Local energies of the spin-(½, 3/2) XXZ bond-alternating chain with a field along z

Each cell n ∈ ℤ has spins aₙ and bₙ of lengths ½ and 3/2 (ħ = 1), and

H = Σₙ [aˣₙbˣₙ + aʸₙbʸₙ + 2 aᶻₙbᶻₙ + 0.75 (bˣₙaˣₙ₊₁ + bʸₙaʸₙ₊₁) + 1.5 bᶻₙaᶻₙ₊₁ − 0.5 (aᶻₙ + bᶻₙ)].

Bound the ground-state energy per cell, e, by Barta's inequality with Jastrow functions.

Bounds are rounded outwards (lower ones down, upper ones and ⟨H⟩ up). Gaps come from the printed bounds.

Turning every aₙ by π about z leaves no positive off-diagonal element. The ground state is then nonnegative, so for any ψ > 0, e is an average of the local energy Hψ/ψ per cell over configurations, and at least its minimum. For spins of length s and z component m, put ψ = φ Π √binomial(2s, s + m). A step from m to m ± 1 then contributes s ∓ m in place of a square root. A pattern lists the sites in the order a₁, b₁, a₂, … and repeats. Single and double arrows are m = ±½ and ±3/2.

For φ = 1 the local energy is 1.625 on ↑⇑, −0.5 on ↑↑, −2.625 on ↑↓, −4.75 on ↑⇓, −5.75 on ↓⇑ and −4.1875 on ↓⇑↓↑, and a search of all patterns finds nothing lower than −5.75.

For φ = Πₙ u^((bᶻₙ)²), lowering aᶻₙ and raising bᶻₙ multiplies φ by u^(2bᶻₙ + 1); lowering bᶻₙ and raising aᶻₙ₊₁, by u^(−2bᶻₙ + 1) (with the values before the move).

pattern | local energy | at u = 2
↑⇑ | 1.625 | 1.6250
↑↑ | 0.375 − 0.875u² | −3.1250
↑↓ | −2.625 | −2.6250
↑⇓ | −2.125 − 2.625u⁻² | −2.7813
↓⇑ | −3.125 − 2.625u⁻² | −3.78125
↓⇑↓↑ | −2.875 − 1.3125u⁻² | −3.2031

Each piece of the local energy depends on at most two consecutive spins, so a configuration is a path through overlapping words, and the lowest is a cycle. The table shows a few, including the lowest from a search of them all, the pattern ↓⇑, so e ≥ −3.78125.

For φ = Πₙ u^(bᶻₙ) v^(2 aᶻₙbᶻₙ) w^(2 bᶻₙaᶻₙ₊₁), lowering aᶻₙ and raising bᶻₙ multiplies φ by u v^(−2bᶻₙ − 1) w^(−2bᶻₙ₋₁ + 2aᶻₙ₊₁); lowering bᶻₙ and raising aᶻₙ₊₁, by u⁻¹ v^(−2aᶻₙ + 2bᶻₙ₊₁) w^(2bᶻₙ − 1).

pattern | local energy | at u = 5/3, v = 7/10, w = 7/9
↑⇑ | 1.625 | 1.6250
↑↑ | 0.375 − 0.5uv⁻² − 0.375uw⁻² | −2.3588
↑↓ | −0.875 − uw² − 0.75uv² | −2.4957
↑⇓ | −2.125 − 1.5uv²w⁴ − 1.125uv⁴w² | −2.8456
↓⇑ | −3.125 − 1.5u⁻¹v²w⁴ − 1.125u⁻¹v⁴w² | −3.38442
↑↑↓⇑ | −0.625 − 1.125u⁻¹v² − 0.25uv⁻²w⁻⁴ | −3.2794
↑↑↓↑ | −0.25 − 0.875u⁻¹ − 0.4375uv⁻²w⁻² | −3.2349
↑⇑↓⇑↑↑↓↓ | −0.3125 − 0.3125u⁻¹v⁻² − 0.65625u⁻¹v²w² − 0.1875uv⁻⁴ − 0.125uv⁻²w⁻⁴ | −3.2752

With words of four spins, the search finds no cycle below the pattern ↓⇑, so e ≥ −3.3845.

A matrix-product state of bond dimension 16 gives e ≤ −3.34787. Each row below optimizes one factor for every product of z components of its type, but for the conserved total, whose factor affects only ⟨H⟩ and is tuned for that. Distances count places in the order above. The factors printed above were simplified, so a row of the same type can do better. A gap is the distance to −3.34787 as a fraction of |e| ≈ 3.34787.

products | factors | e ≥ | gap | some lowest patterns | ⟨H⟩ in ψ | time without ⟨H⟩
one site, degree ≤ 2 | 2 | −3.691 | 10% | ↑↑, ↓⇑ | −1.173 | 0.01 s
pairs, distance ≤ 1 | 4 | −3.371 | 0.69% | ↓⇑, ↑↑↓⇑, ↑↑↓↑ | −2.947 | 0.04 s
pairs, distance ≤ 2 | 6 | −3.361 | 0.39% | ↓⇑, ↑⇑↓↑, ↑⇑↓↓ | −2.923 | 0.03 s
pairs, distance ≤ 3 | 8 | −3.3578 | 0.30% | ↓⇑, ↑↑↓⇑↓⇑, ↑↑↓⇑↓↑ | −2.968 | 0.1 s
pairs, distance ≤ 4 | 10 | −3.3567 | 0.26% | ↓⇑, ↑⇑↓⇑↓↓, ↑↑↓⇑↓⇑ | not computed | 1 s
degree ≤ 4, distance ≤ 1 | 9 | −3.3576 | 0.29% | ↑↓, ↑⇓, ↓⇑ | −2.976 | 0.1 s
degree ≤ 4, distance ≤ 2 | 21 | −3.3538 | 0.18% | ↑↑, ↓⇑, ↑⇑↓↑ | −3.229 | 2 s

So local energies and that state give −3.3538 ≤ e ≤ −3.34787. The lower bound comes from the optimized factors of the row “degree ≤ 4, distance ≤ 2”, by a separate certificate that is not printed. For comparison, locally translation-invariant density matrices on six spins give e ≥ −3.34811 (0.6 s), a gap of 0.00024, which is 25 times narrower than the 0.00593 of local energies. Altogether, with those density matrices, −3.34811 ≤ e ≤ −3.34787.